Rydberg blockade on a 22-site patch of the Lieb lattice, at detuning Δ = 2

22 atoms sit on a square grid of spacing 1 (dots are empty):
  1  .  .  .  .  .  2
  3  .  4  .  5  .  6
  7  8  9 10 11 12 13
 14  . 15  . 16  . 17
  .  . 18 19 20  .  .
  .  . 21  . 22  .  .
A radius of 1.6 blockades 38 pairs. No such pair may be doubly excited. In units of half the Rabi frequency, H = −Σ σˣᵢ − Δk on the allowed configurations, where k counts excited atoms and Δ = 2. Bound the lowest energy E₀.

Bounds, including those on Hψ/ψ, ⟨k⟩ and the cliques' levels, are rounded outwards (lower ones down, upper ones up). Widths come from the printed bounds.

Keeping the blockade only inside the cliques {1,3}, {2,6}, {4,9,10}, {5,11,12}, {7,8,14}, {13,17}, {15,18}, {16}, {19,20,22}, {21} enlarges the space, which can only lower the energy. Each clique is then a superatom whose drive grows as √size, with lowest level −(2 + √(4 + 4×3))/2 = −3, −(2 + √(4 + 4×2))/2 > −2.733 and −(2 + √(4 + 4×1))/2 > −2.415, so E₀ ≥ −4×3 − 4×2.733 − 2×2.415 = −27.762.

Off-diagonal elements are ≤ 0, so E₀ ≥ min Hψ/ψ for any ψ > 0 (Barta). The N(k) configurations with k excitations leave at most F(k) atoms free to be excited. Take ψ = 1.24ᵏ. Then Hψ/ψ (last column) is lowest for an excited set that leaves the most free:
k | N | such a set | its free atoms | F | −k/1.24 − 2k − 1.24F ≥
0 | 1 | {} | {1…22} | 22 | −27.28
1 | 22 | {1} | {2,4…22} | 20 | −27.61
2 | 193 | {1,2} | {4,5,7…22} | 18 | −27.94
3 | 884 | {1,2,7} | {4,5,9…13,15…22} | 15 | −27.02
4 | 2333 | {1,2,21,22} | {4,5,7…17} | 13 | −27.35
5 | 3710 | {1,2,4,15,21} | {5,7,11,12,13,14,16,17,20,22} | 10 | −26.44
6 | 3616 | {1,2,4,7,15,21} | {5,11,12,13,16,17,20,22} | 8 | −26.76
7 | 2140 | {1,2,4,7,15,21,22} | {5,11,12,13,16,17} | 6 | −27.09
8 | 736 | {1,2,4,5,15,16,21,22} | {7,13,14,17} | 4 | −27.42
9 | 132 | {1,2,4,5,7,15,16,21,22} | {13,17} | 2 | −27.74
10 | 9 | {1,2,4,5,7,13,15,16,21,22} | {} | 0 | −28.07
So this ψ gives E₀ ≥ −28.07. From above, ψ = 2.3ᵏ weights the rows by N×5.29ᵏ, mostly k = 5 (1.1%), k = 6 (5.7%), k = 7 (18.0%), k = 8 (32.7%), k = 9 (31.1%) and k = 10 (11.2%). The unrounded weights give ⟨k⟩ ≥ 8.200, so E₀ ≤ −(2 + 2/2.3)⟨k⟩ ≤ −23.53.

Now let ψ be any function of k. Barta gives E₀ ≥ −27.34 if every ratio r(k) = ψ(k+1)/ψ(k) has F(k)r(k) ≤ 27.34 − 2k − k/r(k−1). Rounding each down:
  r(0) = 27.34/22 → 1.242
  r(1) = (27.34 − 2 − 1/1.242)/20 → 1.226
  r(2) = (27.34 − 4 − 2/1.226)/18 → 1.206
  r(3) = (27.34 − 6 − 3/1.206)/15 → 1.256
  r(4) = (27.34 − 8 − 4/1.256)/13 → 1.242
  r(5) = (27.34 − 10 − 5/1.242)/10 → 1.331
  r(6) = (27.34 − 12 − 6/1.331)/8 → 1.354
  r(7) = (27.34 − 14 − 7/1.354)/6 → 1.361
  r(8) = (27.34 − 16 − 8/1.361)/4 → 1.365
  r(9) = (27.34 − 18 − 9/1.365)/2 → 1.373
and finally 27.34 − 20 − 10/1.373 ≈ 0.057 ≥ 0. This is a tridiagonal eigenproblem with squared off-diagonals (k+1)F(k) = 22, 40, 54, 60, 65, 60, 56, 48, 36, 20. Rayleigh's upper bound replaces F(k) by its mean (k+1)N(k+1)/N(k), giving 22, 2²×193/22 ≈ 35.1, 3²×884/193 ≈ 41.2, 4²×2333/884 ≈ 42.2, 5²×3710/2333 ≈ 39.8, 6²×3616/3710 ≈ 35.1, 7²×2140/3616 ≈ 29.0, 8²×736/2140 ≈ 22.0, 9²×132/736 ≈ 14.5, 10²×9/132 ≈ 6.82.

Or each excited atom brings its own factor:
atoms | neighbours | factor | true occupation ≈
1, 2 | 1: {3} | 1.39 | 0.59
14, 17 | 14: {7,8} | 1.38 | 0.59
21, 22 | 21: {18,19} | 1.91 | 0.84
3, 6 | 3: {1,7,8} | 1.35 | 0.21
4, 5 | 4: {8,9,10} | 1.91 | 0.84
7, 13 | 7: {3,8,14} | 1.35 | 0.21
18, 20 | 18: {15,19,21} | 0.62 | 0.004
9, 11 | 9: {4,8,10,15} | 0.51 | 0.004
15, 16 | 15: {8,9,10,18,19} | 1.91 | 0.84
8, 12 | 8: {3,4,7,9,14,15} | 0.4 | 0.0001
10 | 10: {4,5,9,11,15,16} | 0.4 | <0.0001
19 | 19: {15,16,18,20,21,22} | 0.19 | <0.0001
Of the 13,776 configurations, none is worse than the first of these three:
  {1,2,8,10,12,19} excited, none free: −12 − 2/1.39 − 3/0.4 − 1/0.19 ≥ −26.203
  {1,2,8,10,12,18,20} excited, none free: −14 − 2/1.39 − 3/0.4 − 2/0.62 ≥ −26.165
  {9,11,19} excited, {1,2,3,6,7,13,14,17} free: −6 − 2/0.51 − 1/0.19 − 2×1.39 − 4×1.35 − 2×1.38 ≥ −26.125
So E₀ ≥ −26.203, against −28.07 with one factor.

Barta's and Rayleigh's bounds, each optimized separately, with parameters counted after symmetry and widths relative to the 5.1195 that driving provably gains below −20:
  ψ(k), from the two tridiagonal eigenvalues (10 parameters): [−27.3329, −23.5817], 73%
  a factor per excited atom (12 parameters, 0.2 s): [−26.0675, −25.0782], 19%
  × a function of k (21 parameters, 0.4 s): [−25.8516, −25.0788], 15%
  × a factor per free atom (30 parameters, 3 s): [−25.2011, −25.1161], 1.7%
  × pair factors at distance 2 in the blockade graph (57 parameters, 9 s): [−25.1939, −25.1162], 1.5%
  eigenvector (all 13,776 configurations): [−25.1196, −25.1195]

Elsewhere ψ(k) gives [−4.93, −4.51] at Δ = −4, [−14.47, −11.66] at Δ = 0 and [−201.00, −200.34] at Δ = 20. For large Δ the ends approach −10Δ − 20/Δ and −10Δ − 6.82/Δ.